A donor and its image at an impenetrable interface

Let r₁ and r₂ be the distances from z = −1 and z = 1 on the axis. An electron is kept to z > 0, with ψ = 0 on the boundary and H = −½∇² + 0.5/r₁ − 1/r₂ (its own image is neglected), in effective atomic units. Enclose E, the lowest level with L_z = 1, in the 3D continuum.

Bounds are rounded outwards (lower ones down, upper ones up), as are the least and greatest ratios before they are added. Gaps come from the printed numbers.

Removing the wall and the repulsion gives E ≥ −1/8.

With ξ, η = (r₁ ± r₂)/2 and ψ = (x + iy) f(ξ)g(η), 2r₁r₂(H − ε)ψ/ψ = α(ξ) + β(η), where
  αf = (1 − ξ²)f″ − 4ξf′ − (2εξ² + ξ)f,
  βg = (η² − 1)g″ + 4ηg′ + (2εη² − 3η)g.
For positive f and g that vanish at the wall, min α + min β ≥ 0 proves E ≥ ε, and max α + max β ≤ 0 proves E ≤ ε, since (H − ε)ψ/ψ then has one sign (Barta). Write ε = −p²/2. Put t = (ξ − 1)/(ξ + 1) in f and η = 1 − t in g, with derivatives in t from now on. The form f = e^(−pξ)(ξ + 1)^σ u(t), with σ = 0.5/p − 2, keeps α bounded. When a quotient's numerator and denominator are expanded in t^j(1 − t)^(n − j), it is a weighted mean of the ratios of their coefficients.

At p = 0.195:
  3042αu = −(3042t − 6084t² + 3042t³)u″ − (6084 − 5024.76t − 3432t²)u′ − (3985.56795 + 2684t)u,
  u = 3 + t,
  α = (−18040.70385 − 7012.80795t + 748t²)/[3042(3 + t)],
  with ratios −18040.70385/9126 ≈ −1.9768, −43094.21565/21294 ≈ −2.0238, −24305.5118/12168 ≈ −1.9975.
  βg = −(2t − t²)g″ − (4 − 4t)g′ − (3.038025 − 3.07605t + 0.038025t²)g, and a finite β needs g″(1) = 0,
  g = (1 − t)(25 − 7t + 3t² − t³ + t⁴) = 25 − 32t + 10t² − 4t³ + 2t⁴ − t⁵,
  β = (52.049375 − 21.832575t + 44.40295t² − 63.46765t³ + 33.77185t⁴ + 3.114075t⁵ − 0.038025t⁶)/(25 − 7t + 3t² − t³ + t⁴),
  with ratios 52.049375/25 ≈ 2.0820, 290.463675/143 ≈ 2.0312, 715.9807/343 ≈ 2.0874, 936.8059/441 ≈ 2.1243, 672.201475/321 ≈ 2.0941, 261/126 ≈ 2.0714, 48/21 ≈ 2.2857.
Since −2.024 + 2.031 > 0, E ≥ −0.019013.

At p = 0.192:
  36αu = −(36t − 72t² + 36t³)u″ − (72 − 56.148t − 43.5t²)u′ − (50.524896 + 34.890625t)u,
  u = 5 + 2t,
  α = (−396.62448 − 163.206917t + 17.21875t²)/[36(5 + 2t)],
  with ratios −396.62448/180 ≈ −2.2035, −956.455877/432 ≈ −2.2140, −542.612647/252 ≈ −2.1532.
  βg = −(2t − t²)g″ − (4 − 4t)g′ − (3.036864 − 3.073728t + 0.036864t²)g,
  g = (1 − t)(18 − 5t + t² + 2t³ − 2t⁴ + t⁵) = 18 − 23t + 6t² + t³ − 4t⁴ + 3t⁵ − t⁶,
  β = (37.336448 − 1.488576t − 55.069056t² + 139.18432t³ − 137.81568t⁴ + 44.741952t⁵ + 3.147456t⁶ − 0.036864t⁷)/(18 − 5t + t² + 2t³ − 2t⁴ + t⁵),
  with ratios 37.336448/18 ≈ 2.0742, 259.86656/121 ≈ 2.1477, 720.064896/349 ≈ 2.0632, 1148.28608/562 ≈ 2.0432, 1145.2352/546 ≈ 2.0975, 677.44704/320 ≈ 2.1170, 213/105 ≈ 2.0286, 30/15 ≈ 2.0000.
Since −2.153 + 2.148 < 0, E ≤ −0.018432.

Polynomials fitted to flatten α and β do better, and are checked exactly. Numerical solutions guide the fits and each ε. The ranges are taken at ε ≈ E, and gaps are relative to the free level's binding 1/8 for charge 1.
degree | range of α | range of β | lower | upper | relative gap | seconds
2 | 5.8e-4 | 3.0 | −0.026 | −0.012 | 0.11 | 0.2
3 | 3.8e-5 | 0.65 | −0.0195 | −0.0170 | 0.020 | 0.1
4 | 4.1e-6 | 0.22 | −0.01911 | −0.01832 | 0.0063 | 0.1
6 | 1.7e-7 | 0.011 | −0.018749 | −0.018710 | 3.1e-4 | 0.1
8 | 1.0e-8 | 4.8e-4 | −0.0187312 | −0.0187294 | 1.4e-5 | 0.1
11 | 3.2e-10 | 4.1e-6 | −0.018730324 | −0.018730309 | 1.2e-7 | 0.1
α and β approach the separation constants −2.084 and 2.084 (uncertified).

Varying the nucleus's z:
nucleus's z | lower | upper
0.7 | −0.01692 | −0.01691
0.9 | −0.01809 | −0.01808
1 | −0.01874 | −0.01873
1.4 | −0.02190 | −0.02189